Is the ground state in a magnetic field rotationally symmetric?

(a) A particle in the plane has H = −∇² − BL + B²r²/4 + v, with L its angular momentum, B = 1 and v = r + 8/r. Let E(m) be its lowest energy with L = m. Without a field the ground state has m = 0. Prove or refute that it still has.
(b) As in (a), with B = 2.
(c) As in (a), with B = 6.

Bounds are rounded outwards (lower ones down, upper ones up). Differences and percentages come from the rounded numbers as printed.

(a) For ψ = rᵐe^(imθ)f(r) with m ≥ 0, f is a radial function in 2m + 2 dimensions with V = v + B²r²/4 − mB, and E(−m) = E(m) + 2mB.

For m = 4, V = r²/4 + r − 4 + 8/r. The state f = e^(−a²r²/2) has ⟨rⁿ⁺²⟩/⟨rⁿ⟩ = (n + 10)/(2a²) and ⟨r⟩ = 315√π/(256a), and kinetic energy 5a². So ⟨H⟩ = 5a² + 5/(4a²) + 315√π/(256a) − 4 + 35√π·a/16, which has a minimum near a = 0.717, and a = 3/4 gives E(4) ≤ 45/16 + 20/9 + 105√π/64 − 4 + 105√π/64 < 6.86.

For m = 0, V = r²/4 + r + 8/r. For real W(r), integrating ‖ψ′ + Wψ‖² by parts gives H = A†A + U, with A = d/dr + W and U = V + div W − W², where div W = W′ + W/r (it is enough to treat ψ that vanish near r = 0). As A†A ≥ 0, E(0) ≥ inf U, and a number lies under U if the difference can be written with no negative term. With W = ar, U = (1/4 − a²)r² + r + 2a + 8/r, and inf U is largest near a = 0.228. For W = r/4,
  div W = 1/2 and W² = r²/16
  U = 3r²/16 + r + 1/2 + 8/r
  r(U − 36/5) = 3r³/16 + r² − 67r/10 + 8 = (r − 2)²(3r/16 + 3/4) + (r − 89/40)² + 79/1600 ≥ 0
so E(0) ≥ 36/5 = 7.2.

So the claim is false. Uncertified, the levels for m = 0 to 5 are 8.094, 7.353, 6.997, 6.850, 6.814 and 6.842. The proved E(0) − E(4) ≥ 7.2 − 6.86 = 0.34 is 27% of the numerical difference.

(b) For m = 5, V = r² + r − 10 + 8/r. The state f = e^(−a²r²/2) has ⟨rⁿ⁺²⟩/⟨rⁿ⟩ = (n + 12)/(2a²) and ⟨r⟩ = 693√π/(512a), and kinetic energy 6a². So ⟨H⟩ = 6a² + 6/a² + 693√π/(512a) − 10 + 63√π·a/32, which has a minimum near a = 0.980, and a = 1 gives E(5) ≤ 6 + 6 + 693√π/512 − 10 + 63√π/32 = 2 + 1701√π/512 < 7.89.

For m = 0, V = r² + r + 8/r. With W = ar, U = (1 − a²)r² + r + 2a + 8/r, and inf U is largest near a = 0.433. For W = r/2,
  div W = 1 and W² = r²/4
  U = 3r²/4 + r + 1 + 8/r
  r(U − 19/2) = 3r³/4 + r² − 17r/2 + 8 = (r − 3/2)²(3r/4 + 55/32) + (49/32)(r − 23/14)² ≥ 0
so E(0) ≥ 19/2 = 9.5.

So the claim is false. Uncertified, the levels for m = 0 to 5 are 10.952, 9.466, 8.687, 8.259, 8.013 and 7.870. The proved E(0) − E(5) ≥ 9.5 − 7.89 = 1.61 is 52% of the numerical difference.

(c) For m = 5, V = 9r² + r − 30 + 8/r. The state f = e^(−a²r²/2) has ⟨rⁿ⁺²⟩/⟨rⁿ⟩ = (n + 12)/(2a²) and ⟨r⟩ = 693√π/(512a), and kinetic energy 6a². So ⟨H⟩ = 6a² + 54/a² + 693√π/(512a) − 30 + 63√π·a/32, which has a minimum near a = 1.68, and a = 5/3 gives E(5) ≤ 50/3 + 486/25 + 2079√π/2560 − 30 + 105√π/32 < 13.37.

For m = 0, V = 9r² + r + 8/r. With W = ar, U = (9 − a²)r² + r + 2a + 8/r, and inf U is largest near a = 1.50. For W = r,
  div W = 2 and W² = r²
  U = 8r² + r + 2 + 8/r
  r(U − 107/6) = 8r³ + r² − 95r/6 + 8 = 8r(r − 3/4)² + 13(r − 61/78)² + 23/468 ≥ 0
so E(0) ≥ 107/6 > 17.83.

So the claim is false. Uncertified, the levels for m = 0 to 5 are 21.656, 17.599, 15.657, 14.551, 13.840 and 13.347. The proved E(0) − E(5) ≥ 17.83 − 13.37 = 4.46 is 54% of the numerical difference.